Symmetry sectors of spinless fermions on a pentagon

The bonds ⟨ij⟩ are 1–2, 1–5, 2–3, 3–4, 4–5. N fermions have H = Σ [V nᵢnⱼ − t(cᵢ†cⱼ + cⱼ†cᵢ)]. Enclose the lowest eigenvalue E₀, and find its symmetry, for
  (a) N = 3; t = 1; V = −4
  (b) N = 3; t = −1; V = 2
  (c) N = 3; t = 1; V = 6
  (d) N = 3; t = 1; V = 3

Bounds are rounded outwards (lower ones down, upper ones up), and the distance from E₀ to the levels of any other sector is rounded down.

(a) Label each site by its occupation, and order the creation operators by site. A symmetry relabels them, and reordering gives a sign. Split the 10 states by their sign under the site swap (1 2)(3 5). In a sector, the amplitudes of a few configurations fix the rest, and each row below gives Hψ at one of them.

Sector (+), on 11100, 10110, 10101, 10011: [[−8, 0, 1, 0], [0, −4, −1, 1], [1, −1, −3, −1], [0, 1, −1, −8]]. Its characteristic polynomial is x⁴ + 23x³ + 184x² + 587x + 601. At x = −8.44 − u, it is u⁴ + 10.76u³ + 29.0416u² + 8.64…u + 0.0617…, which has no zero for u ≥ 0, and at x = −8.43 it has the other sign, about −0.022. So the lowest root lies between −8.44 and −8.43.

Sector (−), on 11100, 11010, 10110, 10101, 10011, 00111: [[−8, −1, 0, −1, 0, 0], [−2, −4, −2, 0, 0, 0], [0, −1, −4, −1, −1, −1], [−1, 0, −1, −5, −1, 0], [0, 0, −1, −1, −8, 0], [0, 0, −2, 0, 0, −8]]. Its polynomial is x⁶ + 37x⁵ + 550x⁴ + 4175x³ + 16915x² + 34242x + 26444 = (x² + 14x + 44)(x⁴ + 23x³ + 184x² + 587x + 601). At x = −9 − u, x⁴ + 23x³ + 184x² + 587x + 601 is u⁴ + 13u³ + 49u² + 52u + 16. The lowest root is −7 − √5 ≈ −9.2361.

So E₀ = −7 − √5 ≈ −9.2361, in sector (−). Every level of the other sector is at least 0.79 higher. A bound from the fully symmetric sector alone would have been false.

(b) Split the 10 states by their sign under the site swap (1 2)(3 5).

Sector (+), on 11100, 10110, 10101, 10011: [[4, 0, −1, 0], [0, 2, 1, −1], [−1, 1, 1, 1], [0, −1, 1, 4]]. Its polynomial is x⁴ − 11x³ + 38x² − 37x − 11 = (x² − 4x − 1)(x² − 7x + 11). The factor x² − 4x − 1 first vanishes at 2 − √5 ≈ −0.24 and x² − 7x + 11 first vanishes at 7/2 − √5/2 ≈ 2.38. The lowest root is 2 − √5 ≈ −0.2361.

Sector (−), on 11100, 11010, 10110, 10101, 10011, 00111: [[4, 1, 0, 1, 0, 0], [2, 2, 2, 0, 0, 0], [0, 1, 2, 1, 1, 1], [1, 0, 1, 3, 1, 0], [0, 0, 1, 1, 4, 0], [0, 0, 2, 0, 0, 4]]. Its polynomial is x⁶ − 19x⁵ + 138x⁴ − 473x³ + 741x² − 356x − 132 = (x − 6)(x − 2)(x² − 4x − 1)(x² − 7x + 11). The factor x² − 4x − 1 first vanishes at 2 − √5 ≈ −0.24 and x² − 7x + 11 first vanishes at 7/2 − √5/2 ≈ 2.38. The lowest root is 2 − √5 ≈ −0.2361.

So E₀ = 2 − √5 ≈ −0.2361, in sectors (+) and (−).

(c) Split the 10 states by their sign under the site swap (1 2)(3 5).

Sector (+), on 11100, 10110, 10101, 10011: [[12, 0, 1, 0], [0, 6, −1, 1], [1, −1, 7, −1], [0, 1, −1, 12]]. Each diagonal entry, less the sizes of the rest of its row, gives the start of a Gershgorin disc: 11, 4, 4, 10. So no level is below 4.

Sector (−), on 11100, 11010, 10110, 10101, 10011, 00111: [[12, −1, 0, −1, 0, 0], [−2, 6, −2, 0, 0, 0], [0, −1, 6, −1, −1, −1], [−1, 0, −1, 5, −1, 0], [0, 0, −1, −1, 12, 0], [0, 0, −2, 0, 0, 12]]. Its polynomial is x⁶ − 53x⁵ + 1130x⁴ − 12335x³ + 72285x² − 214548x + 250844 = (x² − 16x + 44)(x⁴ − 37x³ + 494x² − 2803x + 5701). At x = 5 − u, x⁴ − 37x³ + 494x² − 2803x + 5701 is u⁴ + 17u³ + 89u² + 138u + 36. The lowest root is 8 − 2√5 ≈ 3.5279.

So E₀ = 8 − 2√5 ≈ 3.5279, in sector (−). Every level of the other sector is at least 0.47 higher. A bound from the fully symmetric sector alone would have been false.

(d) Split the 10 states by their sign under the site swap (1 2)(3 5).

Sector (+), on 11100, 10110, 10101, 10011: [[6, 0, 1, 0], [0, 3, −1, 1], [1, −1, 4, −1], [0, 1, −1, 6]]. Gershgorin's discs start at 5, 1, 1, 4. So no level is below 1.

Sector (−), on 11100, 11010, 10110, 10101, 10011, 00111: [[6, −1, 0, −1, 0, 0], [−2, 3, −2, 0, 0, 0], [0, −1, 3, −1, −1, −1], [−1, 0, −1, 2, −1, 0], [0, 0, −1, −1, 6, 0], [0, 0, −2, 0, 0, 6]]. Its polynomial is x⁶ − 26x⁵ + 263x⁴ − 1292x³ + 3111x² − 3159x + 698 = (x² − 7x + 2)(x⁴ − 19x³ + 128x² − 358x + 349). At x = 2 − u, x⁴ − 19x³ + 128x² − 358x + 349 is u⁴ + 11u³ + 38u² + 42u + 9. The lowest root is 7/2 − √41/2 ≈ 0.2984.

So E₀ = 7/2 − √41/2 ≈ 0.2984, in sector (−). Every level of the other sector is at least 0.70 higher. A bound from the fully symmetric sector alone would have been false.